Casimir bounds for V₁₄Cr₂ as a heptagonal trapezohedron

Sites 1…14 are V⁴⁺ (s = 1/2); sites 15, 16 are Cr³⁺ (s = 3/2). H = Σ J Sᵢ·Sⱼ over 28 bonds (model values, cm⁻¹):
J = 100 on 1–2, 1–14, 2–3, 3–4, 4–5, 5–6, 6–7, 7–8, 8–9, 9–10, 10–11, 11–12, 12–13, 13–14
J = 20 on 1–15, 2–16, 3–15, 4–16, 5–15, 6–16, 7–15, 8–16, 9–15, 10–16, 11–15, 12–16, 13–15, 14–16
Bound E₀, the lowest of its 262,144 energies, by splitting H into solvable pieces.

Bounds, including those in the coupled state's steps, are rounded outwards (lower ones down, upper ones up). Gaps, the slack and its shares come from the printed numbers.

If H is a sum of pieces, E₀ is at least the sum of their lowest eigenvalues. S(A) sums the spins on the sites A, so S(A)² = Σ s(s+1) + 2Σ Sᵢ·Sⱼ. Two such spins of sizes a and b, coupled to c (written a ⊗ b → c), have S(A)·S(B) = [c(c+1) − a(a+1) − b(b+1)]/2. Images are under the 28 symmetries generated by (2 14)(3 13)(4 12)(5 11)(6 10)(7 9) and (1 2 3 4 5 6 7 8 9 10 11 12 13 14)(15 16).

Minimizing each bond, E₀ ≥ −14×100×(1/2)×(1/2 + 1) − 14×20×(1/2)×(3/2 + 1) = −1400. That would need S₁₅·S(1,3,5,7,9,11,13) = −7×1.25 = −8.75, below its minimum −6.75.

A star is a site with some of its neighbours. A linear program shares the couplings among stars:
  20 S₁·S(2,14,15) ≥ −20×(1/2)×(5/2 + 1) = −35 [14 images]
  30 S₁·S(2,14) ≥ −30×(1/2)×(1 + 1) = −30 [14 images]
Pairs in several pieces get their full J: 2×30 + 2×20 = 100 on 1–2 (and pairs equivalent by symmetry). So E₀ ≥ −14×35 − 14×30 = −910. Bicliques such as S(1,3)·S(2,15) gain nothing.

Any state's mean energy bounds E₀ from above. A collinear state with 2, 4, 6, 8, 10, 12, 14, 15 down satisfies every bond and gives −14×25 − 14×15 = −560. In a coupled state Sᵢ acts as gᵢS(A) (projection theorem), with g = 1 at first. Joining A to B adds the energy K times the product S(A)·S(B), where K = Σ J gᵢgⱼ over the bonds between them:
  Align S(5,7,16) to 5/2: g = 1/5 for s = 1/2 and 3/5 for s = 3/2.
  Align S(8,10,15) to 5/2: g = 1/5 for s = 1/2 and 3/5 for s = 3/2.
  S(8,10,15) with S₉, 5/2 ⊗ 1/2 → 2: product (6 − 8.75 − 0.75)/2 = −1.75, K = 2×100×(1/5) + 20×(3/5) = 52, energy −91; g scales by (8.75 − 1.75)/6 = 7/6 and −1/6.
  S(8,9,10,15) with S₁₂, 2 ⊗ 1/2 → 5/2: product (8.75 − 6 − 0.75)/2 = 1, K = 0, energy 0; g scales by (6 + 1)/8.75 = 4/5 and 1/5.
  S(5,7,16) with S₆, 5/2 ⊗ 1/2 → 2: product (6 − 8.75 − 0.75)/2 = −1.75, K = 2×100×(1/5) + 20×(3/5) = 52, energy −91; g scales by (8.75 − 1.75)/6 = 7/6 and −1/6.
  S(8,9,10,12,15) with S₁₁, 5/2 ⊗ 1/2 → 2: product (6 − 8.75 − 0.75)/2 = −1.75, K = 100×(14/75) + 100×(1/5) + 20×(14/25) = 748/15, energy −1309/15; g scales by (8.75 − 1.75)/6 = 7/6 and −1/6.
  S(8…12,15) with S₁₄, 2 ⊗ 1/2 → 5/2: product (8.75 − 6 − 0.75)/2 = 1, K = 0, energy 0; g scales by (6 + 1)/8.75 = 4/5 and 1/5.
  S₃ with S(5,6,7,16), 1/2 ⊗ 2 → 5/2: product (8.75 − 0.75 − 6)/2 = 1, K = 0, energy 0; g scales by (0.75 + 1)/8.75 = 1/5 and 4/5.
  S(8…12,14,15) with S₁₃, 5/2 ⊗ 1/2 → 2: product (6 − 8.75 − 0.75)/2 = −1.75, K = 100×(14/75) + 100×(1/5) + 20×(196/375) = 49.12, energy −85.96; g scales by (8.75 − 1.75)/6 = 7/6 and −1/6.
  S(3,5,6,7,16) with S₄, 5/2 ⊗ 1/2 → 2: product (6 − 8.75 − 0.75)/2 = −1.75, K = 100×(1/5) + 100×(14/75) + 20×(14/25) = 748/15, energy −1309/15; g scales by (8.75 − 1.75)/6 = 7/6 and −1/6.
  S₁ with S(3…7,16), 1/2 ⊗ 2 → 5/2: product (8.75 − 0.75 − 6)/2 = 1, K = 0, energy 0; g scales by (0.75 + 1)/8.75 = 1/5 and 4/5.
  S₂ with S(8…15), 1/2 ⊗ 2 → 5/2: product (8.75 − 0.75 − 6)/2 = 1, K = 0, energy 0; g scales by (0.75 + 1)/8.75 = 1/5 and 4/5.
  S(1,3…7,16) with S(2,8…15), 5/2 ⊗ 5/2 → 0: product (0 − 8.75 − 8.75)/2 = −8.75, K > 30.734, energy < −268.92.
So E₀ ≤ −2×91 − 2×1309/15 − 85.96 − 268.92 < −711.41, with S = 0.

method | certified E₀ | relative gap to −799.97
28 bonds | ≥ −1400.00 | 75%
+ 296 stars | ≥ −910.00 | 14%
+ 14 bicliques | ≥ −910.00 | 14%
+ mixtures of S(A)², S(B)², S(A)·S(B) on pairs, ≤ 6 connected sites, stars or bicliques (0.1 s) | ≥ −910.00 | 14%
SDP, ⟨O†O⟩ ≥ 0 for O linear in the spins (10 moments, <0.1 s) | ≥ −1519.58 | 90%
SDP, O quadratic (263 moments, 0.5 s) | ≥ −804.52 | 0.57%
collinear | ≤ −560.00 | 30%
coupled | ≤ −711.41 | 11%
matrix-product state (80 multiplets kept, S = 0, 1 s) | ≤ −799.97 | 0

Uncertified ⟨Sᵢ·Sⱼ⟩, averaged over images, in the matrix-product state (coupled state in brackets): −0.41 (−0.33) on 1–2, −0.79 (−0.87) on 1–15. The last split's slack, −799.97 + 910 = 110.03, divides among its pieces by how far their means in that state (from unrounded correlations) exceed their minima:
piece | mean | minimum | share with images
30 S₁·S(2,14) | −24.85 | −30 | 66%
20 S₁·S(2,14,15) | −32.3 | −35 | 34%